Anisotropic intensity-dependent Rabi model with a Kerr term: which of two sectors lies lower

A doublet (σz = ±1, σ₊ = σ₋† = |↑⟩⟨↓|) couples to an untruncated oscillator a. In units of a's quantum,
H = a†a + 0.5σz + 0.05a†²a² + 0.3(a√(a†a)σ₊ + √(a†a)a†σ₋) + 0.2(√(a†a)a†σ₊ + a√(a†a)σ₋).
E₁ is the lowest energy among the states that H connects to |0,↓⟩ (no quanta), and E₂ the same for |0,↑⟩. Enclose E₂ − E₁.

Bounds, which may include a small safety margin, are rounded outwards (lower ones down, upper ones up), and pivots are rounded down. Gaps come from the printed numbers.

First sector. a√(a†a)σ₊ annihilates |0,↓⟩, and √(a†a)a†σ₊ and √(a†a)a†σ₋ alternately generate |0,↓⟩, |1,↑⟩, |2,↓⟩, |3,↑⟩, |4,↓⟩, …. In this chain d(n) = ⟨n|H|n⟩ and β(n) = ⟨n−1|H|n⟩², counting sites from 0.
|2j,↓⟩: d(2j) = 2j − 0.5 + 0.05(2j)(2j−1) = 0.2j² + 1.9j − 0.5, β(2j) = 0.09(2j)².
|2j+1,↑⟩: d(2j+1) = (2j+1) + 0.5 + 0.05(2j+1)(2j) = 0.2j² + 2.1j + 1.5, β(2j+1) = 0.04(2j+1)².
Thus d = −0.5, 1.5, 1.6, 3.8, 4.1, 6.5, 7, 9.6, … and β = 0, 0.04, 0.36, 0.36, 1.44, 1, 3.24, 1.96, ….

Second sector. a√(a†a)σ₋ annihilates |0,↑⟩, and √(a†a)a†σ₋ and √(a†a)a†σ₊ alternately generate |0,↑⟩, |1,↓⟩, |2,↑⟩, |3,↓⟩, |4,↑⟩, ….
|2j,↑⟩: d(2j) = 2j + 0.5 + 0.05(2j)(2j−1) = 0.2j² + 1.9j + 0.5, β(2j) = 0.04(2j)².
|2j+1,↓⟩: d(2j+1) = (2j+1) − 0.5 + 0.05(2j+1)(2j) = 0.2j² + 2.1j + 0.5, β(2j+1) = 0.09(2j+1)².
Thus d = 0.5, 0.5, 2.6, 2.8, 5.1, 5.5, 8, 8.6, … and β = 0, 0.09, 0.16, 0.81, 0.64, 2.25, 1.44, 4.41, ….

In the first sector, ψ = (20, −2, 1) has Σψ² = 405 and Σdψ² = −200 + 6 + 1.6 = −192.4, and the links subtract 2(40√0.04 + 2√0.36) ≥ 18.4, so ⟨H⟩ ≤ (−192.4 − 18.4)/405 ≤ −0.52. For any weight q > 0, a link can lower the energy by at most qψ(n)² + (β/q)ψ(n−1)², by a completed square. So H ≥ diag R, with R(n) = d(n) − q(n) − β(n+1)/q(n+1) and q(0) = 0. In the second sector, q(2j) = 0.8(2j) and q(2j+1) = 0.8(2j+1) give
R(2j) = 0.2j² + 1.9j + 0.5 − 0.8(2j) − 0.1125(2j+1) = 0.2j² + 0.075j + 0.3875,
R(2j+1) = 0.2j² + 2.1j + 0.5 − 0.8(2j+1) − 0.05(2j+2) = 0.2j² + 0.4j − 0.4.
Beyond site 3, R(n) ≥ R(5) = 1.2 ≥ x = 0.159, so there the pivots of H − x, eliminated inwards by p(n) = d(n) − x − β(n+1)/p(n+1), are at least q(n). From q(4) = 3.2, rounding down:
p(3): 2.641 − 0.64/3.2 → 2.441
p(2): 2.441 − 0.81/2.441 → 2.109
p(1): 0.341 − 0.16/2.109 → 0.265
p(0): 0.341 − 0.09/0.265 → 0.001
All are positive, so E₂ ≥ 0.159 > −0.52 ≥ E₁.

Conversely, for E₂, ψ = (9, −10, 2, −1) has Σψ² = 186 and Σdψ² = 40.5 + 50 + 10.4 + 2.8 = 103.7, and the links subtract 2(90√0.09 + 20√0.16 + 2√0.81) ≥ 73.6, so ⟨H⟩ ≤ (103.7 − 73.6)/186 ≤ 0.162. For E₁, q(2j) = 2j and q(2j+1) = 1.25(2j+1) give
R(2j) = 0.2j² + 1.9j − 0.5 − 2j − 0.032(2j+1) = 0.2j² − 0.164j − 0.532,
R(2j+1) = 0.2j² + 2.1j + 1.5 − 1.25(2j+1) − 0.09(2j+2) = 0.2j² − 0.58j + 0.07.
Beyond site 3, R(n) ≥ R(5) = −0.29 ≥ x = −0.523, and from q(4) = 4:
p(3): 4.323 − 1.44/4 → 3.963
p(2): 2.123 − 0.36/3.963 → 2.032
p(1): 2.023 − 0.36/2.032 → 1.845
p(0): 0.023 − 0.04/1.845 → 0.001
Hence 0.679 ≤ E₂ − E₁ ≤ 0.162 + 0.523 = 0.685.

With more digits, and the two gaps' sum relative to the splitting of about 0.682:
last site kept | E₁ | E₂ | both gaps/splitting | decided | time
1 | [−0.5218, −0.5198] | [0.145, 0.201] | 0.085 | yes | 8 ms
2 | [−0.521693, −0.521599] | [0.1595, 0.1654] | 0.0088 | yes | 7 ms
3 | [−0.5216871, −0.5216794] | [0.15966, 0.16016] | 7.4e-4 | yes | 8 ms
4 | [−0.52168620, −0.52168594] | [0.159808, 0.159851] | 6.3e-5 | yes | 9 ms
So 0.681493 ≤ E₂ − E₁ ≤ 0.681538 from the last row, against 1 without the coupling. The last row's upper states have ⟨a†a⟩ ≈ 0.0137 and ⟨σz⟩ ≈ −0.977, against ⟨a†a⟩ ≈ 0.597 and ⟨σz⟩ ≈ −0.105 (uncertified).

With the couplings scaled by λ:
λ | E₂ − E₁
0.25 | [0.923, 0.924]
0.5 | [0.845, 0.846]
0.75 | [0.764, 0.765]
1 | [0.681, 0.682]
1.25 | [0.594, 0.595]
1.5 | [0.501, 0.502]
2 | [0.290, 0.291]